Closed-form bounds for a C₂₃H₁₇ radical with four hexagons in the Hubbard model

The molecule is C₂₃H₁₇, with the SMILES [CH2]c1ccccc1C=Cc1ccc2cc3ccccc3cc2c1. Its 23 carbons, numbered in that order, have one π orbital each, and the 26 bonds are 1–2–…–23, 2–7, 10–23, 13–22 and 15–20. The Hamiltonian is H = −t Σ hᵢⱼ + U Σ nᵢ↑nᵢ↓, where hᵢⱼ = Σσ (c†ᵢσ cⱼσ + h.c.) hops along a bond. Here t = 1 and U = 2, so energies are in units of t.

We bracket E₀, the lowest energy of this finite lattice model with 23 π electrons, from the bond graph and its spectrum. Working figures are rounded, while bounds come from interval arithmetic.

Bounds are rounded outwards (lower ones down, upper ones up), and working figures to the nearest. Gaps and percentages come from the printed bounds.

The graph is bipartite, with the 12 atoms 1, 3, 5, 7, 9, 11, 13, 15, 17, 19, 21 and 23 on one sublattice and 11 on the other, so by Lieb's theorem the ground state has spin 1/2. Its adjacency matrix A has one zero eigenvalue, and the others are ±x, where y = x² solves y¹¹ − 26y¹⁰ + 289y⁹ − … − 146 = 0. So x = 2.4341, 2.2409, 2.0620, 1.6558, 1.4142, 1.3325, 1.2373, 1.0849, 1, 0.6477 and 0.3960. Dropping the repulsion gives E₀ ≥ −2Σx ≥ −31.011.

Langer and Mattis's bound splits H − 11.5 by spin, into two copies of Tσ + 0.5Σsᵢ(nᵢσ − ½), where Tσ is one spin's hopping and sᵢ = 2nᵢ,−σ − 1 = ±1 is conserved. With s the diagonal matrix of those signs, each is at least −½tr√(A² + 0.25 − 0.5(As + sA)). Changing sign on one sublattice reverses only the last term, so by concavity it can be dropped:
E₀ ≥ 11.5 − tr√(A² + 0.25) ≈ 11.5 − 2(2.4849 + 2.2960 + 2.1218 + 1.7296 + 1.5000 + 1.4232 + 1.3345 + 1.1946 + 1.1180 + 0.8182 + 0.6378) − 0.5 = −22.3172, and the certified bound is E₀ ≥ −22.318.

Counting closed walks avoids the eigenvalues. From tr A² = 52, Jensen's inequality gives E₀ ≥ 11.5 − 23√(52/23 + 0.25) ≥ −24.946. The graph has 26 bonds, 36 two-bond paths, 48 three-bond paths, seven three-armed stars and four 6-cycles, so tr A⁴ = 2×26 + 4×36 = 196 and tr A⁶ = 2×26 + 12×36 + 6×48 + 12×7 + 12×4 = 904. The Gauss rule with these moments of y = x² has nodes at the roots of 451y² − 2650y + 2148, 0.971040 and 4.904791, with weights 15.458578 and 7.541422. It can only overestimate √(y + 0.25), whose fourth derivative is negative, so E₀ ≥ −22.705, which recovers 85% of the 2.628 that Jensen lost.

For upper bounds, let the two spins fill the negative levels of −A with opposite staggered potentials ±Δ. At Δ = 0.3, with ω = √(x² + Δ²), each eigenvalue ±x contributes −x²/ω to the hopping energy and Δ/ω to the total staggered moment.

x | eigenvalues | ω | x²/ω | Δ/ω
2.4341 | 2 | 2.4525 | 2.4158 | 0.1223
2.2409 | 2 | 2.2609 | 2.2211 | 0.1327
2.0620 | 2 | 2.0837 | 2.0405 | 0.1440
1.6558 | 2 | 1.6828 | 1.6292 | 0.1783
1.4142 | 2 | 1.4457 | 1.3834 | 0.2075
1.3325 | 2 | 1.3659 | 1.2999 | 0.2196
1.2373 | 2 | 1.2732 | 1.2024 | 0.2356
1.0849 | 2 | 1.1256 | 1.0457 | 0.2665
1.0000 | 2 | 1.0440 | 0.9579 | 0.2874
0.6477 | 2 | 0.7138 | 0.5877 | 0.4203
0.3960 | 2 | 0.4968 | 0.3157 | 0.6039
0.0000 | 1 | 0.3000 | 0.0000 | 1.0000

The hopping energy is −30.1986, and the moment per atom is m = 0.28853. Each atom's double occupancy is (1 − mᵢ²)/4, and uneven moments only lower the total, so this spin-density wave's repulsion is at most 11.5(1 − m²) ≈ 10.5426, and E₀ ≤ −19.656. A self-consistent unrestricted determinant reaches −19.770, with |n↑ − n↓| = 0.71 (1), 0.33 (9), 0.30 (8), 0.29 (3, 23), 0.28 (21), 0.25 (5, 14), 0.23 (6, 7), 0.22 (2, 4), 0.20 (12), 0.19 (11), 0.17 (16, 19), 0.16 (10), 0.14 (17, 18), 0.13 (13, 22) and 0.11 (15, 20) on the atoms in brackets.

A product of singlets puts the six-electron ground state on the hexagons {2, 3, 4, 5, 6, 7}, {10, 11, 12, 13, 22, 23} and {15, 16, 17, 18, 19, 20} (at most −5.4094 each) and the two-electron one on 8–9 (1 − √5 = −1.2361), and leaves one electron on each of atoms 1, 14 and 21. The other seven bonds average to zero, so E₀ ≤ −17.464.

With the unrestricted determinant, −22.318 ≤ E₀ ≤ −19.770, a gap of 13% of that state's binding energy from separate atoms. Redoing the closed-form constructions at other U gives:

U | E₀ ≥ | ≤ spin-density wave | ≤ product of singlets | gap to the best of these
0.5 | −28.419 | −28.141 | −23.591 | 0.99%
1 | −26.129 | −25.279 | −21.364 | 3.4%
4 | −16.915 | −11.945 | −11.834 | 42%
8 | −10.961 | −6.352 | −6.616 | 66%
16 | −6.164 | −3.230 | −3.427 | 80%